Sturmian bounds for H₇⁶⁺ as a centred octahedron

Nucleus 1 (charge 1) is at the origin; nuclei 2–7 (charge 1) are 4 from the origin along ±x, ±y and ±z. They are held fixed. An electron in ℝ³, at distances r₁, …, r₇ from them, has H = −½Δ − 1/r₁ − … − 1/r₇ in atomic units. We enclose its ground energy E.

Bounds are rounded outwards (lower ones down, upper ones up), and the ratios Mv/v up for E's lower bound and down for its upper one. Gaps and percentages of −E come from the printed bounds.

The point group Oh makes the sites within {2–7} equivalent. The table gives the distances Rᵢⱼ, the potential of the other charges Zⱼ, and ⟨H⟩ (rounded up) in each nucleus's own 1s orbital. Distances, overlaps and matrices are shown rounded, but used unrounded.
site | to 1 | to 2 | to 3 | to 4 | to 5 | to 6 | to 7 | Σ Zⱼ/Rᵢⱼ | 1s energy
1 | 0 | 4 | 4 | 4 | 4 | 4 | 4 | 1.50 | −1.99
2 | 4 | 0 | 5.66 | 5.66 | 5.66 | 5.66 | 8 | 1.08 | −1.58
Site 1 gives E ≤ −1.99, and merging all 7 units of charge gives E ≥ −24.5.

In the inner product of −½Δ + k²/2, k/rᵢ = Σₙ Pᵢₙ/n, where Pᵢₙ projects on the n² Sturmians of shell n about site i (hydrogen orbitals, all with exponent k). So H ≥ −k²/2 exactly when K = Σ ZᵢPᵢₙ/n is at most k (Birman–Schwinger). Past shell N, replacing 1/n by 1/(N+1) raises K and gives a lower bound on E, while replacing it by 0 gives an upper bound. As Σₙ Pᵢₙ = 1, either leaves a finite matrix.

For N = 1, K ≤ 3.5 + ½Σ ZᵢPᵢ₁, and that sum's nonzero eigenvalues are those of Mᵢⱼ = S(Rᵢⱼ)Zⱼ, with the overlap S(R) = (1+kR)e^(−kR). For a positive v, the top one lies between the least and greatest (Mv)ᵢ/vᵢ (Collatz–Wielandt). At k = 4.1, S(4) = 1.3×10⁻⁶ and the rest are under 0.0005. With v = 1 the greatest ratio is 1.001. So K ≤ 3.5 + 1.001/2 ≤ 4.1, and E ≥ −8.405.
For the upper bound, K ≥ Σ ZᵢPᵢ₁. At k = 1.15, S(4) = 0.056, S(5.66) = 0.011 and S(8) = 0.0010. Here are M, with its columns summed over equivalent sites, and a v:
M | 1 | 2–7 | v | Mv/v
1 | 1 | 0.338 | 2 | 1.168
2 | 0.056 | 1.046 | 1 | 1.158
So K reaches 1.158 ≥ 1.15, and E ≤ −0.66125.

For N = 2, K ≤ 7/3 + Σ Zᵢ(2Pᵢ₁/3 + Pᵢ₂/6). The ground state is positive, hence symmetric, which leaves 5 functions: the 1s, the 2s and the 2p that points away from the centroid, each summed over equivalent sites and divided by the root of their number. With w = kR, overlaps along a bond are e^(−w) times −2w²/3 (1s, 2s), 1+w−2w²/3+w³/3 (2s, 2s), 2w(1+w)/3 (1s, facing 2p), w(1+w−w²)/3 (2s, facing 2p), 1+w−w³/3 (parallel 2pσ) and 1+w+w²/3 (2pπ). At k = 3.05, let G be the Gram matrix, and d be 3.05 − 7/3 divided by 2Zᵢ/3 or Zᵢ/6. Then G ≤ diag(d) proves K ≤ k.
G | 1s on 1 | 2s on 1 | 1s on 2–7 | 2s on 2–7 | 2p on 2–7 | d
1s on 1 | 1.000 | 0.000 | 0.0002 | −0.001 | −0.001 | 1.075
2s on 1 | 0.000 | 1.000 | −0.001 | 0.006 | 0.007 | 4.3
1s on 2–7 | 0.0002 | −0.001 | 1.000 | −3×10⁻⁵ | −2×10⁻⁵ | 1.075
2s on 2–7 | −0.001 | 0.006 | −3×10⁻⁵ | 1.000 | 0.0001 | 4.3
2p on 2–7 | −0.001 | 0.007 | −2×10⁻⁵ | 0.0001 | 1.000 | 4.3
diag(d) − G has the positive pivots 0.0750, 3.30, 0.0750, 3.30 and 3.30, so E ≥ −4.65125.

More shells, with k tuned, give these bounds in interval arithmetic. Only functions invariant under Oh are needed, as the ground state is positive.
N | functions | tail 7/(N+1) | lower | upper | gap/(−E) | time
1 | 2 | 7/2 | −8.01 | −0.67 | 367% | 10 ms
2 | 5 | 7/3 | −4.51 | −0.85 | 183% | 10 ms
3 | 9 | 7/4 | −3.13 | −1.14 | 99% | 10 ms
4 | 14 | 7/5 | −2.45 | −1.44 | 50% | 10 ms
6 | 32 | 1 | −2.08 | −1.89 | 9.5% | 10 ms
8 | 60 | 7/9 | −2.027 | −1.973 | 2.7% | 20 ms
12 | 156 | 7/13 | −2.010 | −1.994 | 0.80% | 40 ms
16 | 322 | 7/17 | −2.0062 | −1.9994 | 0.34% | 0.1 s
20 | 576 | 1/3 | −2.0050 | −2.0013 | 0.18% | 0.6 s
From N = 12 to 20 the gap falls like N^−2.9. The upper bound passes site 1's −1.99 by N = 12. An uncertified Ritz calculation in 301 Gaussians gives −2.0034.

A cut only misprices the weight beyond it. Here, uncertified, are the N = 20 trial state's weights ⟨Pᵢₙ⟩ in percent, the Gaussians' ⟨1/rᵢ⟩ = −∂E/∂Zᵢ, and the same derivative of the N = 2 lower bound.
site | n=1 | 2 | 3 | 4 | 5 | 6 | 7 | n>7 | ⟨1/rᵢ⟩ | at N=2
1 | 61.0 | 28.9 | 7.3 | 1.7 | 0.6 | 0.3 | <0.1 | 0.2 | 0.985 | 1.99
2 | 0.5 | 1.5 | 6.1 | 18.4 | 31.2 | 25.1 | 7.9 | 9.3 | 0.252 | 1.17
So ⟨−½Δ⟩ ≈ −2.003 + 0.985 + 6×0.252 ≈ 0.49. Cutting only some sites from 20 shells to 2 drops the lower bound from −2.005 to −4.501 for {2–7} (125% of −E) and −2.013 for {1} (0.40%).

Taking one nucleus away, with the others fixed, releases its repulsion less the rise in E:
removed | N | new E | repulsion lost | net energy released
1 | 16 | [−1.4327, −1.4233] | 1.5 | [0.918, 0.932]
2 | 14 | [−1.7662, −1.7574] | [1.0821, 1.0822] | [0.834, 0.848]
Losing nucleus 1 provably releases most among these.